Ground-state energy of soft matter in 5 dimensions with the dome-shaped repulsion max(0, 1 − (r/2.1)²)³

Identical classical particles lie in 5 dimensions at mean density 1, with the pair energy v(r) = max(0, 1 − (r/2.1)²)³. They may coincide. Bound e₀, the infimum of the energy per particle e over all periodic configurations, with any cell and any number of particles in it.

Bounds are rounded outwards (lower ones down, upper ones up). Unless stated otherwise, gaps come from the printed bounds.

Poisson summation gives, for any smooth and rapidly falling radial h,
e = [ĥ(0) − h(0)]/2 + ½ Σ n (v − h)(r) + ½ Σ m ĥ(k),
where n is the mean number of partners at distance r, m ≥ 0 is the Bragg intensity at |k| > 0 (1 for each reciprocal vector of a lattice), and transforms use exp(−2πik·x). The first term is Cohn and Kumar's bound if h ≤ v and ĥ ≥ 0. Numerically v̂(0) = 14.89, and v̂ dips to −0.10 at k = 0.80, so h = v isn't allowed. The D₅* crystal has its first Bragg shell at 1.231, and putting that at the dip would take (1.231/0.80)⁵ = 8.6 particles per site.

The best trial crystal from a wider scan, and four of its rivals, with each pair on a site costing v(0) = 1. Both v and e use the unrounded r, and e covers all shells, with the tail bounded.
crystal | per site | first three r (n) on other sites | v(r) | e, at most
D₅ | 9 | 1.911 (360), 2.702 (810), 3.309 (2160) | 0.00511, 0, 0 | 4.921
D₅ | 8 | 1.866 (320), 2.639 (720), 3.232 (1920) | 0.00931, 0, 0 | 4.990
D₅ | 10 | 1.951 (400), 2.759 (900), 3.38 (2400) | 0.00255, 0, 0 | 5.011
D₅* | 8 | 1.741 (80), 1.947 (256), 2.462 (320) | 0.0305, 0.00279, 0 | 5.079
D₅* | 9 | 1.783 (90), 1.993 (288), 2.521 (360) | 0.0218, 0.000979, 0 | 5.123

A certificate of degree 3. With x = 0.4πr² and y = πk²/0.4, the transform takes x, x², x³ times e⁻ˣ to 2.5 − y, 8.75 − 7y + y², 39.375 − 47.25y + 13.5y² − y³ times 0.4^(−5/2) e⁻ʸ. So
h = (0.997 + 0.139x + 0.0653x² − 0.0261x³) e⁻ˣ has
ĥ = 0.4^(−5/2) (0.8881875 + 0.637125y − 0.28705y² + 0.0261y³) e⁻ʸ.
Interval arithmetic proves h ≤ v and ĥ ≥ 0. It's nearly tight at r = 0 (v = 1.000, h = 0.9970), r = 1.94 (v = 0.003149, h = 0.003126) and k = 0.88 (ĥ = 0.00038). With ĥ(0) = 8.7772 it gives e₀ ≥ 3.8.

Higher degrees, verified in the same way, with the best of five widths. Gaps are relative to the correlation energy, 2.524, by which the upper bound undercuts the 7.445 of uncorrelated particles. The shells (uncertified) are the first with a weight over 0.001 in the relaxed optimum, the cheapest n, m ≥ 0 that obey Poisson's formula to that degree. No configuration need have them.
degree | x/πr² | r (n) | k (m) | lower bound | gap | seconds (for that width)
3 | 0.4 | 0 (6.31), 1.937 (456) | 0.878 (65.1) | 3.91 | 40% | 0.04
7 | 0.4 | 0 (7.26), 1.931 (414), 3.01 (2301) | 0.83 (50.2), 1.297 (288) | 4.388 | 21% | 0.05
15 | 0.4 | 0 (7.4), 1.931 (409), 2.936 (1704) | 0.824 (48.7), 1.253 (203) | 4.455 | 18% | 0.04
27 | 0.6 | 0 (7.4), 1.931 (408), 2.931 (1662) | 0.824 (48.6), 1.251 (198) | 4.458 | 18% | 0.1
Degree 41 gave no better verified bound. So 4.458 ≤ e₀ ≤ 4.921.

The gap, from unrounded values, shell by shell in the best trial state:
shell | n or m | share of gap
r = 0 | 8 | under 0.1%
r = 1.911 | 360 | 2.5%
r = 2.702 | 810 | 19.0%
k = 0.74 | 10 | 39.6%
k = 0.828 | 32 | 0.1%
k = 1.047 | 40 | 31.9%
Farther shells supply 6.9%.

The last h also proves e₀ ≥ 4.958ρ − 0.5 at every density ρ. If no two particles are closer than r₀, h ≤ v is only needed beyond it, and degree 41 gives e ≥ 4.528 for r₀ = 0.2, e ≥ 4.631 for r₀ = 0.3 and e ≥ 5.288 for r₀ = 0.5. So no configuration that keeps all particles 0.5 apart can reach e₀.